Two-sided bounds on the π ionization energies of 3-cyanofuran

3-Cyanofuran, C₅H₃NO, is the planar ring O–CH–C(CN)–CH–CH, numbered 1 to 5 in that order, with C6–N7 on C3. The ring atoms lie on a circle in the yz plane, with z pointing from its centre to O1 and numbers increasing from +z towards +y, and outside bonds are radial. It has O1–C2 = 1.33, C2–C3 = 1.38, C3–C4 = 1.44, C4–C5 = 1.37, C5–O1 = 1.35, C3–C6 = 1.42, C6–N7 = 1.16 and C–H = 1.09 Å. Ĥ is the Coulomb Hamiltonian of 8 π electrons (40 more are frozen) in 7 orbitals: π₁² π₂² π₃² π₄² of Hartree–Fock (RHF) in cc-pVDZ, and the 3 virtual π combinations closest to the STO-3G space. Its rounded integrals define a finite-basis problem, not the continuum one. Energies are in eV, with totals counted from E(RHF) = −320.377 Eh. The Fock levels are π₁ −18.39 (61% on O1), π₂ −13.99 (40% on C6), π₃ −11.09 (34% on C4), π₄ −9.41 (32% each on C2 and C5), π₅ 5.20 (43% on C2), π₆ 7.11 and π₇ 11.61 (35% on C6). Percentages are uncertified weights of orbitals on atoms and, below, of vectors in excitations i → a of the RHF determinant (only the largest are listed).

ψ is the lowest of 490 ¹A′ states (in Cs). Bound the vertical ionization energies I₁ ≤ I₂ ≤ …, counted within each symmetry, to ²A″ states of C₅H₃NO⁺ in the same orbitals, with trial spaces of up to n + 1 holes and n particles (1h, 2h1p, …) and sharp floors under higher levels. Bounds are rounded outwards. Widths are taken from the printed bounds; other table entries, intermediate steps and diagnostics use unrounded values.

As exceptions, the intervals for I + ε and comparisons between bounds come from the printed numbers. In the tables, the Ritz value θ₁ is an upper bound, and so is rounded up.

A converged Temple bound fixes ψ's energy at −2.0491. Counted from there, Ritz values θ_j are upper bounds on I_j. Let W be the Gram matrix of their residuals, with W₁₁ = σ₁². Let β_m be level m + 1, rounded down after an untimed diagonalization and proved by a Cholesky factorization, so that I_(m+1) ≥ β_m. If θ_m < β_m, the eigenvalues of the m×m matrix θ_j δ_jk − W_jk/√((β_m − θ_j)(β_m − θ_k)) are lower bounds on I₁ to I_m (Lehmann; Temple for m = 1).

²A″ has 784 states, beginning with 89% π₄ hole, 86% π₃ hole, 79% π₂ hole and 38% π₄² → π₅, and β₁ = 10.74, β₂ = 13.49 and β₃ = 15.18. The bare π₄ hole has θ = 9.407 + 2.049, and 21% of its variance is from 2h1p terms; its largest part is 8.0% π₂ π₃ π₄ → π₅ π₇. At 3h2p, θ₁ = 9.577, θ₂ = 10.890, W₁₁ = 4.127, W₂₂ = 5.493 and |W₁₂| = 0.1752. Temple gives I₁ ≥ 9.577 − 4.127/(10.74 − 9.577) ≈ 6.02. For m = 2 the diagonal is 9.577 − 4.127/3.913 = 8.52 and 10.890 − 5.493/2.600 = 8.78, and the coupling 0.1752/√(3.913×2.600) = 0.0549, so I₁ ≥ 8.51 and I₂ ≥ 8.78.
space | size | ms | θ₁ | σ₁ | I₁ ≥ (m = 1) | I₁ ≥ (m = 2) | I₁ ≥ (m = 3) | I₂ without β₁ | I₃ without β₂
1h | 4 | 3 | 11.46 | 6.48 | – | −123 | – | [−9.15, 13.14] | ≤ 16.04
2h1p | 52 | 3 | 10.84 | 5.83 | – | −17.63 | −88.94 | [−0.01, 12.29] | [3.03, 14.88]
3h2p | 244 | 7 | 9.58 | 2.03 | 6.02 | 8.51 | 8.82 | [9.40, 10.89] | [10.13, 13.68]
4h3p | 540 | 29 | 9.51 | 1.36 | 8.01 | 9.04 | 9.18 | [10.21, 10.80] | [12.53, 13.53]
5h4p | 732 | 57 | 9.473 | 0.291 | 9.406 | 9.451 | 9.457 | [10.720, 10.747] | [13.437, 13.494]
6h5p | 780 | 71 | 9.4716 | 0.103 | 9.4631 | 9.4689 | 9.4697 | [10.7401, 10.7456] | [13.4848, 13.4920]
At 3h2p, m = 3 is 4.7 times as tight as Temple.

The best bounds, including those from β, compare with Koopmans' theorem (ε is the Fock level, as rounded) as follows, for the distinct tabulated levels enclosed to within 2 eV:
state | largest part | I | width/I | Koopmans' −ε | I + ε
1 ²A″ | 89% π₄ hole | [9.4697, 9.4716] | 0.020% | 9.41 | [0.0597, 0.0616]
2 ²A″ | 86% π₃ hole | [10.7401, 10.7456] | 0.051% | 11.09 | [−0.3499, −0.3444]
3 ²A″ | 79% π₂ hole | [13.49, 13.4920] | 0.015% | 13.99 | [−0.5000, −0.4980]